Anticommuting sets for the transverse-field Ising model on an infinite decorated chain of four sites per cell

Each site has a spin ½ with Pauli matrices X, Y, Z, and a string is a product of these. H is the sum of h over all shifts of the site numbers by multiples of 4. Enclose the ground-state energy per cell, e₀, for
  (a) h = −Z₁Z₃ − 2Z₂Z₃ − Z₂Z₄ − 3Z₃Z₆ − Z₃Z₇ − Z₄Z₆ − 2X₁ − X₂ − 2X₃ − 2X₄
  (b) h = −4Z₁Z₃ − Z₂Z₃ − 4Z₂Z₄ − 2Z₃Z₆ − 2Z₃Z₇ − 2Z₄Z₆ − X₁ − X₂ − X₃ − X₄
  (c) h = −Z₁Z₃ − Z₂Z₃ − 2Z₂Z₄ − Z₃Z₆ − 2Z₃Z₇ − Z₄Z₆ − 3X₁ − 3X₂ − 2X₃ − 2X₄

Bounds are rounded outwards (lower ones down, upper ones up). Percentages come from the rounded numbers as printed.

(a) Giving each term its own lowest eigenvalue, e₀ ≥ −16. After averaging the state over shifts, a string and its shifts have the same mean. These terms anticommute:
  Z₁Z₃ with X₁, X₃
  Z₂Z₃ with X₂, X₃
  Z₂Z₄ with X₂, X₄
  Z₃Z₆ with X₃, X₆
  Z₃Z₇ with X₃, X₇
  Z₄Z₆ with X₄, X₆
A sum Σ aP of mutually anticommuting strings squares to Σ a², so it is at least −√(Σ a²). Splitting the terms into such groups,
  −2X₁ − Z₁Z₃ ≥ −√(4 + 1) = −√5
  −X₂ − 2Z₂Z₃ ≥ −√(1 + 4) = −√5
  −2X₃ − 3Z₃Z₆ ≥ −√(4 + 9) = −√13
  −2X₄ − Z₂Z₄ ≥ −√(4 + 1) = −√5
  −Z₄Z₆ − Z₃Z₇ ≥ −2 (term by term)
and e₀ ≥ −2 − 3√5 − √13 ≥ −12.3138.

Putting a = ⟨P⟩ gives Σ⟨P⟩² ≤ 1 on any such set. These inequalities can be added with weights, even where the sets overlap. The weighted sets
  6 × {Z₁Z₃, X₁}
  6 × {Z₂Z₃, X₂}
  4 × {Z₂Z₄, X₄}
  9 × {Z₃Z₆, X₃}
  4 × {Z₄Z₆, X₄}
  3 × {Z₃Z₇, X₃}
add up to 6⟨Z₁Z₃⟩² + 6⟨Z₂Z₃⟩² + 4⟨Z₂Z₄⟩² + 9⟨Z₃Z₆⟩² + 3⟨Z₃Z₇⟩² + 4⟨Z₄Z₆⟩² + 6⟨X₁⟩² + 6⟨X₂⟩² + 12⟨X₃⟩² + 8⟨X₄⟩² ≤ 32. By Cauchy–Schwarz, with each squared coupling divided by its coefficient in that sum,
  ⟨h⟩² ≤ 32·(1/6 + 4/6 + 1/4 + 9/9 + 1/3 + 1/4 + 4/6 + 1/6 + 4/12 + 4/8) = 416/3,
so e₀ ≥ −4√78/3 ≥ −11.7757.

For an upper bound, take these blocks side by side (unnormalized, with Z = 1 on ↑), repeated every four sites:
  2|↑⟩ + 3|↓⟩ on site 1, with ⟨X₁⟩ = 12/13, ⟨Z₁⟩ = −5/13
  |↑↓⟩ + |↓↑⟩ + 7|↓↓⟩ on sites 2 and 3, with ⟨X₂⟩ = ⟨X₃⟩ = 14/51, ⟨Z₂⟩ = ⟨Z₃⟩ = −49/51, ⟨Z₂Z₃⟩ = 47/51
  |↑⟩ + 2|↓⟩ on site 4, with ⟨X₄⟩ = 4/5, ⟨Z₄⟩ = −3/5
A term's mean is the product of its parts' means in the blocks. This gives ⟨h⟩ = −(−5/13)·(−49/51) − 2·(47/51) − (−49/51)·(−3/5) − 3·(−49/51)·(−49/51) − (−49/51)·(−49/51) − (−3/5)·(−49/51) − 2·(12/13) − 14/51 − 2·(14/51) − 2·(4/5) ≤ −11.3277.

Hence −11.7757 ≤ e₀ ≤ −11.3277, a gap of 4.0% of the trial energy's depth below the spectrum's mean (at 0). A ring of 12 sites gives −11.417 (uncertified).

(b) Term by term, e₀ ≥ −19. Grouping the terms,
  −X₁ − 4Z₁Z₃ ≥ −√(1 + 16) = −√17
  −X₂ − 4Z₂Z₄ ≥ −√(1 + 16) = −√17
  −X₃ − 2Z₃Z₆ ≥ −√(1 + 4) = −√5
  −X₄ − 2Z₄Z₆ ≥ −√(1 + 4) = −√5
  −Z₂Z₃ − 2Z₃Z₇ ≥ −3 (term by term)
and e₀ ≥ −3 − 2√5 − 2√17 ≥ −15.7184.

The weighted sets
  7 × {Z₁Z₃, X₁}
  2 × {Z₂Z₃, X₂}
  4 × {Z₂Z₄, X₂}
  3 × {Z₂Z₄, X₄}
  3 × {Z₃Z₆, X₃}
  1 × {Z₃Z₆, X₆}
  4 × {Z₄Z₆, X₄}
  4 × {Z₃Z₇, X₃}
add up to 7⟨Z₁Z₃⟩² + 2⟨Z₂Z₃⟩² + 7⟨Z₂Z₄⟩² + 4⟨Z₃Z₆⟩² + 4⟨Z₃Z₇⟩² + 4⟨Z₄Z₆⟩² + 7⟨X₁⟩² + 7⟨X₂⟩² + 7⟨X₃⟩² + 7⟨X₄⟩² ≤ 28. By Cauchy–Schwarz,
  ⟨h⟩² ≤ 28·(16/7 + 1/2 + 16/7 + 4/4 + 4/4 + 4/4 + 1/7 + 1/7 + 1/7 + 1/7) = 242,
so e₀ ≥ −11√2 ≥ −15.5564.

For an upper bound, take these blocks side by side, repeated every four sites:
  |↑↓⟩ + 7|↓↓⟩ on sites 1 and 3, with ⟨X₁⟩ = 7/25, ⟨X₃⟩ = 0, ⟨Z₃⟩ = −1, ⟨Z₁Z₃⟩ = 24/25
  |↓↓⟩ on sites 2 and 4, with ⟨X₂⟩ = ⟨X₄⟩ = 0, ⟨Z₂⟩ = ⟨Z₄⟩ = −1, ⟨Z₂Z₄⟩ = 1
This gives ⟨h⟩ = −4·(24/25) − (−1)·(−1) − 4 − 2·(−1)·(−1) − 2·(−1)·(−1) − 2·(−1)·(−1) − 7/25 = −15.12.

Hence −15.5564 ≤ e₀ ≤ −15.12, a gap of 2.9% of the trial energy's depth below the spectrum's mean (at 0). A ring of 12 sites gives −15.309.

(c) Term by term, e₀ ≥ −18. Grouping the terms,
  −3X₁ − Z₁Z₃ ≥ −√(9 + 1) = −√10
  −3X₂ − 2Z₂Z₄ ≥ −√(9 + 4) = −√13
  −2X₃ − 2Z₃Z₇ ≥ −√(4 + 4) = −2√2
  −2X₄ − Z₄Z₆ ≥ −√(4 + 1) = −√5
  −Z₂Z₃ − Z₃Z₆ ≥ −2 (term by term)
and e₀ ≥ −2 − 2√2 − √5 − √10 − √13 ≥ −13.8324.

The weighted sets
  2 × {Z₁Z₃, X₁}
  1 × {Z₂Z₃, X₂}
  1 × {Z₂Z₄, X₂}
  1 × {Z₂Z₄, X₄}
  1 × {Z₃Z₆, X₆}
  1 × {Z₄Z₆, X₄}
  2 × {Z₃Z₇, X₃}
add up to 2⟨Z₁Z₃⟩² + ⟨Z₂Z₃⟩² + 2⟨Z₂Z₄⟩² + ⟨Z₃Z₆⟩² + 2⟨Z₃Z₇⟩² + ⟨Z₄Z₆⟩² + 2⟨X₁⟩² + 3⟨X₂⟩² + 2⟨X₃⟩² + 2⟨X₄⟩² ≤ 9. By Cauchy–Schwarz,
  ⟨h⟩² ≤ 9·(1/2 + 1 + 4/2 + 1 + 4/2 + 1 + 9/2 + 9/3 + 4/2 + 4/2) = 171,
so e₀ ≥ −3√19 ≥ −13.0767.

For an upper bound, take these blocks side by side, repeated every four sites:
  |↑↑⟩ + 5|↑↓⟩ + |↓↑⟩ + 7|↓↓⟩ on sites 1 and 3, with ⟨X₁⟩ = 18/19, ⟨X₃⟩ = ⟨Z₁Z₃⟩ = 6/19, ⟨Z₃⟩ = −18/19
  |↑↑⟩ + 2|↑↓⟩ + 2|↓↑⟩ + 6|↓↓⟩ on sites 2 and 4, with ⟨X₂⟩ = ⟨X₄⟩ = 28/45, ⟨Z₂⟩ = ⟨Z₄⟩ = −7/9, ⟨Z₂Z₄⟩ = 29/45
This gives ⟨h⟩ = −6/19 − (−7/9)·(−18/19) − 2·(29/45) − (−18/19)·(−7/9) − 2·(−18/19)·(−18/19) − (−7/9)·(−7/9) − 3·(18/19) − 3·(28/45) − 2·(6/19) − 2·(28/45) ≤ −12.0631.

Hence −13.0767 ≤ e₀ ≤ −12.0631, a gap of 8.4% of the trial energy's depth below the spectrum's mean (at 0). A ring of 12 sites gives −12.136.